# Selected configuration interaction with a rigorous bound on everything left out: H₅⁻ on a square lattice with spacing 1.00 Å

H₅⁻, on the sites (0,1), (1,0), (1,1), (1,2), (2,1) of a square lattice with spacing 1.00 Å. We keep all 6 electrons, in 5 localized RHF/cc-pVDZ orbitals. Filled in the mean field: 1 = s(H1) − s(H5), 2 = σ(H4–H3–H5), 3 = σ(H2–H3–H5). Empty: 4 = s(H1) − s(H2) − s(H4) + s(H5), 5 = s(H3). The exchange integrals (pq|pq) listed below are rounded up, to keep the repulsion positive.

H = Σ h_pq E_pq + ½ Σ (pq|rs) (E_pq E_rs − δ_qr E_ps), where E_pq = a†_p↑ a_q↑ + a†_p↓ a_q↓. It is defined by these rounded integrals, in millihartree, with h_pq = h_qp and (pq|rs) = (qp|rs) = (rs|pq). Any others are zero.
h11 = −1849, h22 = −2108, h33 = −2108, h44 = −1597, h55 = −1595, h12 = −122, h13 = −122, h15 = −80, h23 = −308, h25 = −201, h35 = −201
(11|11) = 430, (11|22) = 355, (11|33) = 355, (11|44) = 393, (11|55) = 412, (22|22) = 515, (22|33) = 350, (22|44) = 410, (22|55) = 470, (33|33) = 515, (33|44) = 410, (33|55) = 470, (44|44) = 440, (44|55) = 429, (55|55) = 639
(12|12) = 45, (13|13) = 45, (14|14) = 98, (15|15) = 48, (23|23) = 35, (24|24) = 81, (25|25) = 76, (34|34) = 81, (35|35) = 76, (45|45) = 47
(11|12) = 29, (11|13) = 29, (11|14) = 56, (11|15) = −16, (11|23) = 34, (11|24) = 23, (11|25) = 25, (11|34) = 23, (11|35) = 25, (11|45) = −41, (22|12) = 19, (22|13) = −10, (22|14) = −28, (22|15) = 29, (22|23) = 31, (22|24) = −70, (22|25) = 7, (22|34) = 48, (22|35) = 73, (22|45) = 20, (33|12) = −10, (33|13) = 19, (33|14) = −28, (33|15) = 29, (33|23) = 31, (33|24) = 48, (33|25) = 73, (33|34) = −70, (33|35) = 7, (33|45) = 20, (44|12) = 8, (44|13) = 8, (44|15) = 3, (44|23) = 20, (44|25) = 8, (44|35) = 8, (55|12) = 27, (55|13) = 27, (55|15) = 44, (55|23) = 68, (55|25) = 112, (55|35) = 112
(12|13) = 28, (12|14) = 48, (12|15) = −24, (12|23) = −12, (12|24) = −28, (12|25) = 10, (12|34) = −4, (12|35) = 23, (12|45) = 8, (13|14) = 48, (13|15) = −24, (13|23) = −12, (13|24) = −4, (13|25) = 23, (13|34) = −28, (13|35) = 10, (13|45) = 8, (14|15) = −54, (14|23) = −14, (14|24) = −8, (14|25) = 11, (14|34) = −8, (14|35) = 11, (14|45) = −13, (15|23) = 23, (15|24) = 11, (15|25) = 13, (15|34) = 11, (15|35) = 13, (23|24) = 22, (23|25) = 24, (23|34) = 22, (23|35) = 24, (23|45) = −23, (24|25) = 27, (24|34) = −20, (24|35) = −31, (24|45) = −32, (25|34) = −31, (25|35) = 33, (34|35) = 27, (34|45) = −32

Proved bounds are rounded outwards, and the gaps between them come from the printed numbers. Means, estimates and other approximate numbers below are rounded one at a time, so a list of them can miss its exact total in the last digit, and one that shows as zero may just be small.

Let E be the lowest energy of 6 electrons with total spin 0. Diagonalizing H among a few configurations gives an upper bound, and second-order perturbation theory estimates what the others add. The aim is to turn that estimate into a lower bound, without using any matrix element between two of the others. Write n1 = E_11, T12 = E_12 + E_21 and so on.

## A cheap bound that depends only on the occupations

Let δn = n − (2, 2, 2, 0, 0), and let X_pq be δn_p for p = q and T_pq for p < q. Let W = ½ Σ (pq|rs) X_pq X_rs, summed over p ≤ q and r ≤ s. Then H − W is a one-electron operator, which is h plus the mean field's Hartree potential, less its Hartree energy and the self-interaction ½ Σ (pr|rq) E_pq:
H − W = −7140 + 98 δn1 − 44 δn2 − 44 δn3 + 455.5 δn4 + 666 δn5 − 66.5 T12 − 66.5 T13 − 13.5 T15 − 167.5 T23 + 2 T24 − 34.5 T25 + 2 T34 − 34.5 T35 − 2 T45
Completing the square on each T in W leaves a screened repulsion between the δn alone. Rounded, with its diagonal lowered until an exact Cholesky factorization shows that W − W′ is a sum of squares, it is
W′ = 147 δn1² + 163 δn2² + 163 δn3² + 175.5 δn4² + 177 δn5² + 302 δn1 δn2 + 302 δn1 δn3 + 315 δn1 δn4 + 315 δn1 δn5 + 302 δn2 δn3 + 327 δn2 δn4 + 323 δn2 δn5 + 327 δn3 δn4 + 323 δn3 δn5 + 349 δn4 δn5
Squaring a_p ± a_q and its adjoint shows that ±T_pq is at most n_p + n_q, at most 4 − n_p − n_q, and so at most 2. Bound each T in H − W by the first of these if the mean field puts fewer than two electrons in p and q, by the second if it puts more, and otherwise by 2. Then H ≥ M, where
M = −7313 + 231 δn1 + 190 δn2 + 190 δn3 + 453.5 δn4 + 664 δn5 + W′

From here on, write the occupations in a row, and measure energies from that of the mean-field determinant 22200, which is −6680. M is −633 there, so it is a poor bound by itself. But it is positive for most occupations, and only 13 of the 45 ways to occupy the orbitals with this spin have M ≤ 0:
22200: −633, 22110: −358, 22101: −142, 22020: −60, 21210: −358, 21201: −142, 21120: −84, 20220: −60, 12210: −403, 12201: −191, 12120: −117, 11220: −117, 02220: −158

## Completing the square on the coupling

Let P project on some chosen occupations, with all their spin couplings, and Q on the rest. Take an energy L below the M of all the rest, and let D = Q (M − L) Q and C = Q H P. Then
H − L = (D + C)† D⁻¹ (D + C) + Q (H − M) Q + [P (H − L) P − C† D⁻¹ C].
The first two terms are nonnegative, so E ≥ L whenever the small matrix in brackets is. That matrix is second-order perturbation theory, with M in its denominators in place of the true energies. In each round below, the matrix in brackets was checked to be positive in exact arithmetic, and the upper bound, which is the lowest eigenvalue of PHP rounded up, was checked too. We stop if the two bounds differ by less than 1 millihartree plus 12% of the upper bound's size. Start with P as the occupations just listed.

## Round 1

P has 13 states. The upper bound is −27.1, and the highest L that works is −132.6. The lowest eigenvector x of the matrix in brackets has its main weights of about 0.96 on 22200 and 0.02 on 02220.
For the main occupations outside P, the table shows the length v of the part of Hx that has them, the mean energy H̄ of that part, and how much it lowers the energy of x in perturbation theory and in the bound. The table has up to ten of them, those for which its last column is largest.

| occupations | v | H̄ | M | v²/(H̄ − L) | v²/(M − L) |
| --- | --- | --- | --- | --- | --- |
| 22011 | 44.2 | 1392 | 158 | 1.3 | 6.7 |
| 22002 | 77.2 | 1770 | 383 | 3.1 | 11.6 |
| 21111 | 68.2 | 1262 | 134 | 3.3 | 17.4 |
| 21102 | 49.4 | 1640 | 359 | 1.4 | 5.0 |
| 20211 | 44.2 | 1392 | 158 | 1.3 | 6.7 |
| 20202 | 77.2 | 1770 | 383 | 3.1 | 11.6 |
| 12111 | 24.8 | 1171 | 97 | 0.5 | 2.7 |
| 11211 | 24.8 | 1171 | 97 | 0.5 | 2.7 |
| 02211 | 87.5 | 1098 | 52 | 6.2 | 41.5 |
| 02202 | 47.9 | 1513 | 269 | 1.4 | 5.7 |

Summed over everything outside P, with unrounded values, the energy of x is lowered by about 23.1 in perturbation theory and by 114.8 in the bound.
In the table, the difference is largest for 22002, 21111, 20202 and 02211, so move those into P.

## Round 2

P has 18 states. The upper bound is −41.3, and the highest L that works is −104.4. The lowest eigenvector x of the matrix in brackets has its main weights of about 0.91 on 22200, 0.03 on 21111 and 0.02 on 02211.

| occupations | v | H̄ | M | v²/(H̄ − L) | v²/(M − L) |
| --- | --- | --- | --- | --- | --- |
| 22011 | 86.5 | 1392 | 158 | 5.0 | 28.5 |
| 21102 | 31.6 | 1640 | 359 | 0.6 | 2.2 |
| 20211 | 86.5 | 1392 | 158 | 5.0 | 28.5 |
| 20022 | 31.9 | 2657 | 960 | 0.4 | 1.0 |
| 12111 | 46.4 | 1173 | 97 | 1.7 | 10.7 |
| 12102 | 15.2 | 1569 | 318 | 0.1 | 0.5 |
| 11211 | 46.4 | 1173 | 97 | 1.7 | 10.7 |
| 11202 | 15.2 | 1569 | 318 | 0.1 | 0.5 |
| 02202 | 46.3 | 1513 | 269 | 1.3 | 5.7 |
| 02022 | 22.2 | 2502 | 894 | 0.2 | 0.5 |

Summed over everything outside P, with unrounded values, the energy of x is lowered by about 17.2 in perturbation theory and by 92.1 in the bound.
In the table, the difference is largest for 22011, 20211, 12111 and 11211, so move those into P.

## Round 3

P has 24 states. The upper bound is −46.9, and the highest L that works is −59.7. The lowest eigenvector x of the matrix in brackets has its main weights of about 0.95 on 22200.

| occupations | v | H̄ | M | v²/(H̄ − L) | v²/(M − L) |
| --- | --- | --- | --- | --- | --- |
| 21102 | 34.3 | 1640 | 359 | 0.7 | 2.8 |
| 21012 | 11.6 | 2227 | 660 | 0.1 | 0.2 |
| 20022 | 20.9 | 2657 | 960 | 0.2 | 0.4 |
| 12102 | 19.7 | 1569 | 318 | 0.2 | 1.0 |
| 11202 | 19.7 | 1569 | 318 | 0.2 | 1.0 |
| 02202 | 45.7 | 1513 | 269 | 1.3 | 6.4 |
| 02112 | 12.5 | 2021 | 570 | 0.1 | 0.2 |
| 02022 | 22.7 | 2502 | 894 | 0.2 | 0.5 |
| 01212 | 12.5 | 2021 | 570 | 0.1 | 0.2 |
| 00222 | 22.7 | 2502 | 894 | 0.2 | 0.5 |

Summed over everything outside P, with unrounded values, the energy of x is lowered by about 3.4 in perturbation theory and by 14.0 in the bound.
In the table, the difference is largest for 21102 and 02202, so move those into P.

## Round 4

P has 26 states. The upper bound is −48.6, and the highest L that works is −53.0. The lowest eigenvector x of the matrix in brackets has its main weights of about 0.95 on 22200.

Summed over everything outside P, with unrounded values, the energy of x is lowered by about 1.5 in perturbation theory and by 4.7 in the bound.
The two bounds are now close, so stop here.

## Result

So −6733.0 ≤ E ≤ −6728.6 is proved for this Hamiltonian. The window is 4.4 millihartree wide, against the 48.6 by which the upper bound lies below the mean-field determinant. Diagonalizing in floating point gives E ≈ −6729.9, which isn't part of the proof.